The transverse-field Ising model on a 14-site fragment of the kagome lattice, at Γ = 1.5

With Pauli matrices on 14 sites, H = C − Γ Σ Xᵢ and C = Σ J ZᵢZⱼ over 20 bonds:
J = 2 on 3–4, 9–12
J = 1 on 1–2, 1–3, 2–3, 3–5, 4–7, 5–6, 5–8, 6–8, 7–9, 8–10, 8–11, 10–11, 10–12, 12–13, 12–14, 13–14
J = −1 on 4–5, 9–10
Bound the lowest energy E₀.

Bounds are rounded outwards (lower ones down, upper ones up), and the values g(b) are rounded down before they are summed. Errors come from the printed bounds.

C is least, −14, in 90 configurations, such as {3,6,7,8,11,12} down, which frustrates 1–2, 6–8, 8–11, 13–14. So −14 − 14×1.5 = −35 ≤ E₀ ≤ −21, the energy with every X = 1. Give each site half of its bonds' energy, of size at most ½Σ|J|. Xᵢ anticommutes with that, so E₀ ≥ −7×√(1.5² + 1²) − 5×√(1.5² + 2²) − 2×√(1.5² + 2.5²) ≥ −30.951. That ignores frustration. Sharing out only 0.75C, and bounding the rest by C's minimum, E₀ ≥ −0.25×14 − 7×√(1.5² + 0.75²) − 5×√(1.5² + 1.5²) − 2×√(1.5² + 1.875²) ≥ −30.649.

No off-diagonal element is positive, so E₀ ≥ min Hψ/ψ over configurations, for any ψ > 0 (Barta). Take ψ = r^(C/2) with r = 0.754. If flipping site i raises C by 2bᵢ, then Hψ/ψ = Σ g(bᵢ) with g(b) = −b/2 − 1.5×0.754ᵇ, which is at least −2.866 at b = 5, −2.485 at 4, −2.143 at 3, −1.853 at 2, −1.631 at 1, −1.5 at 0, −1.49 at −1, −1.639 at −2, −2 at −3, −2.641 at −4, −3.656 at −5. The worst configuration at each value of C:
C | configurations | down spins of the worst | Hψ/ψ
−14 | 90 | {3,6,7,8,11,12} | 2g(5) + 4g(4) + g(2) + 7g(0) ≥ −28.025
−12 | 144 | {1,2,4,5,11,12} | 2g(5) + 2g(4) + 3g(2) + 7g(0) ≥ −26.761
−10 | 330 | {1,2,4,5,9,10} | g(5) + 4g(4) + g(2) + g(1) + 5g(0) + 2g(−2) ≥ −27.068
−8 | 924 | {1,2,4,5,12} | 2g(5) + 2g(4) + g(2) + 7g(0) + 2g(−2) ≥ −26.333
−6 | 1270 | {3,7,12} | 2g(5) + 2g(4) + g(2) + 6g(0) + 2g(−2) + g(−4) ≥ −27.474
−4 | 1720 | {3,7,8} | g(5) + 2g(4) + 2g(2) + 6g(0) + 2g(−2) + g(−5) ≥ −27.476
−2 | 2442 | {1,2,4,5,11} | g(5) + 2g(4) + g(2) + 6g(0) + 3g(−2) + g(−5) ≥ −27.262
0 | 2516 | {3,6,7} | g(5) + g(4) + 3g(2) + 3g(0) + 5g(−2) + g(−5) ≥ −27.261
2 | 2346 | {1,2,4,5} | g(5) + 2g(4) + 4g(0) + 6g(−2) + g(−5) ≥ −27.326
4 | 1952 | {3,7} | g(5) + g(4) + g(2) + 4g(0) + 5g(−2) + g(−4) + g(−5) ≥ −27.696
6 | 1262 | {7,8} | g(4) + g(2) + 6g(0) + 4g(−2) + 2g(−5) ≥ −27.206
8 | 772 | {3} | g(5) + g(2) + 3g(0) + 7g(−2) + g(−4) + g(−5) ≥ −26.989
10 | 386 | {8} | g(4) + 4g(0) + 7g(−2) + 2g(−5) ≥ −27.27
12 | 152 | {1…5} | g(2) + 3g(0) + 8g(−2) + 2g(−5) ≥ −26.777
14 | 62 | {7} | g(2) + 2g(0) + 8g(−2) + g(−4) + 2g(−5) ≥ −27.918
16 | 12 | {1,2,3,4,7} | 2g(0) + 8g(−2) + g(−3) + 2g(−4) + g(−5) ≥ −27.05
18 | 4 | {} | 11g(−2) + g(−4) + 2g(−5) ≥ −27.982
So Barta's bound is E₀ ≥ −28.025.

The eigenvector certifies −25.59876 ≤ E₀ ≤ −25.59875. It has mean X ≈ 0.77, and weight ≈ 0.34 on the 90 minima of C. Optimized Barta and Rayleigh bounds, with sizes counted after symmetry, and errors from that upper end relative to the 4.59875 that it gains below −21:
  log ψ ∝ C (1 parameter): −28.019 (53%) and −25.304 (6.4%)
  a weight per bond (9 parameters): −26.964 (30%) and −25.383 (4.7%)
  + ZᵢZⱼ at distance 2 (21 parameters, 0.3 s): −26.388 (17%) and −25.549 (1.1%)
  + all ZᵢZⱼ (37 parameters, 0.2 s): −26.159 (12%) and −25.576 (0.49%)
  + any function of each bᵢ (45 parameters, 0.8 s): −25.839 (5.2%) and −25.588 (0.23%)
Minimizing ⟨H⟩ subject only to ⟨O†O⟩ ≥ 0 needs no enumeration. It gives −26.120 (11%; 118 moments) with O spanned by 1 and single Paulis, −26.120 (11%; 272 moments) with bond ZZ too and −25.659 (1.3%; 1806 moments, 2 s) with all bond strings.

The two simple lower bounds at other fields, each retuned, with wC shared out among the sites and the rest bounded by C's minimum:
Γ | w | anticommutation ≥ | r | Barta ≥ | E₀ ≤
0.25 | 0.1 | −16.80 | 0.5 | −15.90 | −15.35
1 | 0.5 | −25.10 | 0.689 | −22.69 | −20.76
3 | 1 | −47.98 | 0.8533 | −46.27 | −44.21
10 | 1 | −141.96 | 0.9514 | −141.42 | −140.65